Bosons with frustrated hopping on the chain of linked triangles at filling 2/3

Each site of the infinite chain of linked triangles (each triangle has a base AA and a tip B, and a link joins each base to the next) holds any number of bosons, n = b†b. An A site (2/3 of all) has 1 tip bond, 1 base bond and 1 link bond, and a B site has 2 tip bonds.
H = Σ_tip K_ij + ¼ Σ_base K_ij + ½ Σ_link K_ij + Σ u_i, with K_ij = b_i†b_j + h.c. and u = 2n(n − 1).
Bound e, the lowest energy per site at mean density ⟨n⟩ = 2/3.

Bounds and percentage ranges are rounded outwards (lower ends down, upper ends up), and the tail's coefficients down. Gaps and other percentages come from the printed numbers.

Anderson's bound writes H as a sum of overlapping cluster Hamiltonians h, each at least its lowest level. A chemical potential handles the density: replacing u by v = u + 0.37n shifts e by 37/150. Each h conserves N = Σ n, so small N can be diagonalized (levels at or near the minimum are rounded down, to certified floors). For the tail of large N, h is bounded by a sum of one-site floors, since ±K_ij ≤ n_i + n_j.
A tip bond, from A to B, has h = K₁₂ + (4/7)v₁ + ½v₂. On |0, 2⟩, |1, 1⟩, |2, 0⟩ it is [2.37, √2, 0; √2, 111/280, √2; 0, √2, 474/175]. For N = 0…2 the lowest levels are 0, −0.802, −0.8034. For whole n the floor is (8/7)n² − (338/175)n ≥ n − 313/175 on A and n² − 1.815n ≥ n − 1.815 on B, so h ≥ N − 3.6036, which is at least −0.6036 from N = 3 on.
A base bond has h = ¼K₁₂ + (1/7)(v₁ + v₂). On |0, 2⟩, |1, 1⟩, |2, 0⟩ it is [237/350, ¼√2, 0; ¼√2, 37/350, ¼√2; 0, ¼√2, 237/350]. For N = 0…2 the lowest levels are 0, −0.1972, −0.184. For whole n the floor is (2/7)n² − (169/350)n ≥ 0.3n − 87/175 on each end, so h ≥ 0.3N − 174/175, which is at least −0.0943 from N = 3 on.
A link bond has 2 times the h of a base bond.
So e ≥ −37/150 + 2/3 × (−0.8034) + 1/3 × (−0.1972) + 1/3 × (−0.3944) ≥ −0.980.

For the star of bonds around an A site, let h be 0.79u + 0.3n at the centre, plus 0.425u + 0.215n + 0.87K for its tip neighbour, plus 0.05u + 0.04n + 0.125K for its base neighbour, plus 0.1u + 0.09n + 0.25K for its link neighbour. For N = 0…7 the lowest levels are 0, −0.665, −0.787, −0.7903, −0.683, −0.456, −0.097, 0.372. For whole n the floor is 1.58n² − 2.525n ≥ 0.45n − 1.395 on the centre, 0.85n² − 1.505n ≥ 0.45n − 1.105 on one tip, 0.1n² − 0.185n ≥ 0.45n − 1.005 on one tip and 0.2n² − 0.36n ≥ 0.45n − 0.82 on one tip, so h ≥ 0.45N − 4.325, which is at least −0.725 from N = 8 on.
For the star of bonds around a B site, let h be 0.15u + 0.09n at the centre, plus the mean of 0.12u + 0.18n + 0.26K over its 2 tip neighbours. For N = 0…3 the lowest levels are 0, −0.0939, −0.09, −0.005. For whole n the floor is 0.3n² − 0.47n ≥ 0.201n − 0.371 on the centre and 0.12n² − 0.16n ≥ 0.201n − 0.242 on each of 2 tips, so h ≥ 0.201N − 0.855, which is at least −0.051 from N = 4 on.
The stars add up to H with u replaced by u + 0.52n, so e ≥ −26/75 + 2/3 × (−0.7903) + 1/3 × (−0.0939) ≥ −0.905.

Trial states bound e from above. The best Gutzwiller product of one-site states that was found has probabilities P(0), P(1), … ≈ 0.402, 0.558, 0.039, 0.001, <0.001, … with |⟨b⟩| = 0.69 on A, and 0.355, 0.569, 0.074, 0.002, <0.001, … with |⟨b⟩| = 0.76 on B; its phases are optimized over a 6-site cell. From its unrounded amplitudes, on-site energy 0.218 and hopping −0.783 give e ≤ −0.565. Products of clusters of 2 sites, holding 1/2 of the tip bonds and 1/2 of the link bonds, give −0.609. Matrix-product states of bond dimension 2, 4, 8 and 12 give −0.662, −0.675, −0.676 and −0.677.

In the table, a cluster's bonds first have equal weights within a class, each with its share of its ends. Then each u, n and bond gets its own weight. The chemical potential is optimized for every entry. Sectors up to the listed N (lower for a row's smaller clusters) are certified one by one. A double star is a bond and every bond that touches it. A star's rim is the bonds among its tips. 'With all neighbours' adds every adjacent site, and all bonds among them. Gaps from the reweighted bounds to −0.677 are relative to T = 0.839, the size of the hopping energy in the matrix-product state.
clusters | sites | N ≤ | states in the largest sector | e ≥ (equal) | e ≥ (reweighted) | gap | seconds
bonds | 2, 2, 2 | 24 | 25 | −0.979 | −0.975 | 36% | 0.4
pairs of adjacent bonds of one class + base bonds + link bonds | 3, 2, 2 | 5 | 21 | −0.955 | −0.955 | 33% | 0.1
triangles + link bonds | 3, 2 | 5 | 21 | −0.771 | −0.767 | 11% | 0.1
stars | 4, 3 | 7 | 120 | −0.911 | −0.903 | 27% | 0.5
stars with their rims | 4, 3 | 7 | 120 | −0.736 | −0.710 | 3.9% | 0.5
triangles with all neighbours | 5 | 9 | 715 | −0.701 | −0.701 | 2.9% | 1
double stars | 4, 5, 6 | 11 | 4368 | −0.796 | −0.701 | 2.9% | 60
bonds with all neighbours | 4, 5, 6 | 11 | 4368 | −0.713 | −0.697 | 2.4% | 54

Once averaged over the lattice's symmetries, a state has the same ⟨n⟩, ⟨u⟩ and ⟨K⟩ throughout each class, and reweighting exploits that. The optimum of the equally weighted bonds with all neighbours has these uncertified averages (leaving out two clusters whose bonds' best weights are nearly 0, where any missing share lies):
part | averages | its best share of the class's u or K
α: 2 A sites of degree 3 | ⟨n⟩ = 0.64, ⟨u⟩ = 0.10 | 0.87
β: 2 B sites of degree 2 | ⟨n⟩ = 0.71, ⟨u⟩ = 0.26 | 0.98
γ: 2 A sites of degree 2 | ⟨n⟩ = 0.65, ⟨u⟩ = 0.07 | 0.11
1 link bond α–α | ⟨K⟩ = −0.87 | 0.98
2 tip bonds α–β | ⟨K⟩ = −1.14 | 0.66
2 base bonds α–γ | ⟨K⟩ = 0.91 | 0.98
2 tip bonds β–γ | ⟨K⟩ = −1.18 | 0.32
After reweighting, ⟨u⟩ = 0.11 on A sites, ⟨u⟩ = 0.26 on B sites, ⟨K⟩ = −0.97 on link bonds, ⟨K⟩ = −1.15 on tip bonds and ⟨K⟩ = 0.89 on base bonds. Leaving the weights of n, of u or of the bonds unoptimized gives −0.699, −0.707 or −0.708. With all weights free, also making equivalent sites agree on every P(n) up to n = 4 adds nothing visible. Thus −0.697 ≤ e ≤ −0.677, and the Gutzwiller bound is too high by 13% to 16% of T.

With the hopping scaled by s, using reweighted triangles with all neighbours:
s | e ≥ | Gutzwiller e ≤ | its largest |⟨b⟩|
1/4 | −0.134 | −0.095 | 0.56
1/2 | −0.301 | −0.221 | 0.64
3/4 | −0.492 | −0.379 | 0.71
5/4 | −0.921 | −0.768 | 0.80
3/2 | −1.149 | −0.984 | 0.82
2 | −1.622 | −1.439 | 0.85
As e is concave in s, the true hopping energy at s = 1 is at least (−1.149 + 0.677)/0.5 = −0.944 and at most (−0.677 + 0.301)/0.5 = −0.752.